Nine quantum particles joined as a tree with five leaves: bounds from springs

Nine distinguishable particles of mass 1, except that number 1 has mass 2, move in the two-dimensional continuum at zero total momentum. They are bonded along 12, 13, 26, 29, 34, 35, 67, 68, and H = Σpᵢ²/2mᵢ + Σ_bonds v(r), with ħ = 1. Bound the ground-state energy E for v = −1/√r and v = r⁶.

Bounds are rounded outwards (lower ones down, upper ones up), and the constants in their formulas in the safe direction. Percentages come from the printed numbers.

If the kinetic energy is at least Σap², with each p conjugate to its bond, then E is at least the sum of the lowest levels e(a) of ap² + v. The naive split divides each particle's 1/2m equally among its bonds. Any springs kr²/2 on the bonds give a split that wastes nothing: if their ground state has ⟨r²⟩ = D on a bond, then a = kD²/2 and p = Σₗ⟨rₗ·r⟩pₗ/⟨r²⟩ (optimized Hall–Post). In the tables D, a and e are rounded down in turn, and sums count each bond of a row. For k = 1 the normal modes' z = ω² solve (z − 1)³(z⁵ − 12z⁴ + 50z³ − 82z² + 41z − 5) = 0, and are 0.180, 0.551, 1, 1, 1, 2.89, 3.87, 4.51, so Σω = ΣD ≈ 9.957.
bonds | naive a | D | a
12 | 1/8 + 1/6 = 7/24 | 1.05964 | 0.56141
13 | 1/8 + 1/6 = 7/24 | 1.07240 | 0.57502
26 | 1/6 + 1/6 = 1/3 | 1.20307 | 0.72368
29 | 1/6 + 1/2 = 2/3 | 1.32054 | 0.87191
34, 35 | 1/6 + 1/2 = 2/3 | 1.32467 | 0.87737
67, 68 | 1/6 + 1/2 = 2/3 | 1.32607 | 0.87923

For v = −1/√r, scaling gives e(a) ≥ −0.645655/a^(1/3). The best springs obey k ∝ 1/D^(5/4), solved by iteration (0.1 s) and rounded.
bond | naive e | e at k = 1 | tuned k | D | a | e
12 | −0.9736 | −0.78267 | 1 | 1.0886 | 0.5925 | −0.76873
13 | −0.9736 | −0.77644 | 0.96 | 1.1240 | 0.6064 | −0.76281
26 | −0.9312 | −0.71915 | 0.71 | 1.4344 | 0.7304 | −0.71694
29 | −0.7391 | −0.67584 | 0.55 | 1.7517 | 0.8438 | −0.68327
34 (×2) | −0.7391 | −0.67444 | 0.54 | 1.7791 | 0.8546 | −0.68038
67 (×2) | −0.7391 | −0.67396 | 0.53 | 1.8096 | 0.8677 | −0.67694
Summing over bonds gives E ≥ −6.5739 (naive), −5.65090 (k = 1) and −5.64639 (tuned k). Parabolas α + 0.119 kr²/2 that touch v lie above it, so envelope theory gives Σα + Σω ≤ −6.8877 + 7.9893 × √0.119, and E ≤ −4.1316. A Gaussian with variances sD has ⟨H⟩ ≤ 1.9974/s − 7.4081/s^(1/4), so E ≤ −5.4178 at s = 1.11. Write it as exp(−ρ²/4s). Any function of this hyperradius ρ sees at most −0.49935∇² − 14.520/√ρ in 16 dimensions, the operator that reproduces those terms, so E ≤ −5.4509. On a tree, a product of two-body ground states has no cross terms, so E ≤ 2 e(3/4) + 6 e(1) ≤ −5.2951, as e(1) ≤ −0.645654.
Thus −5.64639 ≤ E ≤ −5.4509. Relative to the best upper bound, the three splits fall short by 21%, 3.7% and 3.6%, and the envelope misses by 24%. Tuning the springs closes 2% of the gap left at k = 1.

For v = r⁶, scaling gives e(a) ≥ 2.60938 a^(3/4). The best springs obey k ∝ D², solved by iteration (0.09 s) and rounded.
bond | naive e | e at k = 1 | tuned k | D | a | e
12 | 1.035 | 1.6923 | 0.79 | 1.17911 | 0.54916 | 1.6646
13 | 1.035 | 1.7230 | 0.8 | 1.18597 | 0.56260 | 1.6950
26 | 1.144 | 2.0473 | 0.9 | 1.26528 | 0.72042 | 2.0404
29 | 1.925 | 2.3544 | 1 | 1.32830 | 0.88219 | 2.3752
34 (×2) | 1.925 | 2.3655 | 1 | 1.33031 | 0.88486 | 2.3806
67 (×2) | 1.925 | 2.3692 | 1 | 1.32886 | 0.88293 | 2.3767
Summing over bonds gives E ≥ 12.839 (naive), 17.2864 (k = 1) and 17.2898 (tuned k). Parabolas α + 3.26 kr²/2 that touch v lie below it, so envelope theory gives Σα + Σω ≥ −5.825 + 9.665 × √3.26, and E ≥ 11.625. A Gaussian with variances sD has ⟨H⟩ ≤ 2.4165/s + 819.78 s³, so E ≤ 18.199 at s = 0.177. Functions of its hyperradius see at most −0.60413∇² + 0.14233 ρ⁶ in 16 dimensions, so E ≤ 17.956. On a tree, a product of two-body ground states has no cross terms, so E ≤ 2 e(3/4) + 6 e(1) ≤ 19.863, as e(1) ≤ 2.60939.
Thus 17.2898 ≤ E ≤ 17.956. Relative to the best upper bound, the three splits fall short by 28%, 3.7% and 3.7%, and the envelope misses by 35%. Tuning the springs closes under 1% of the gap left at k = 1.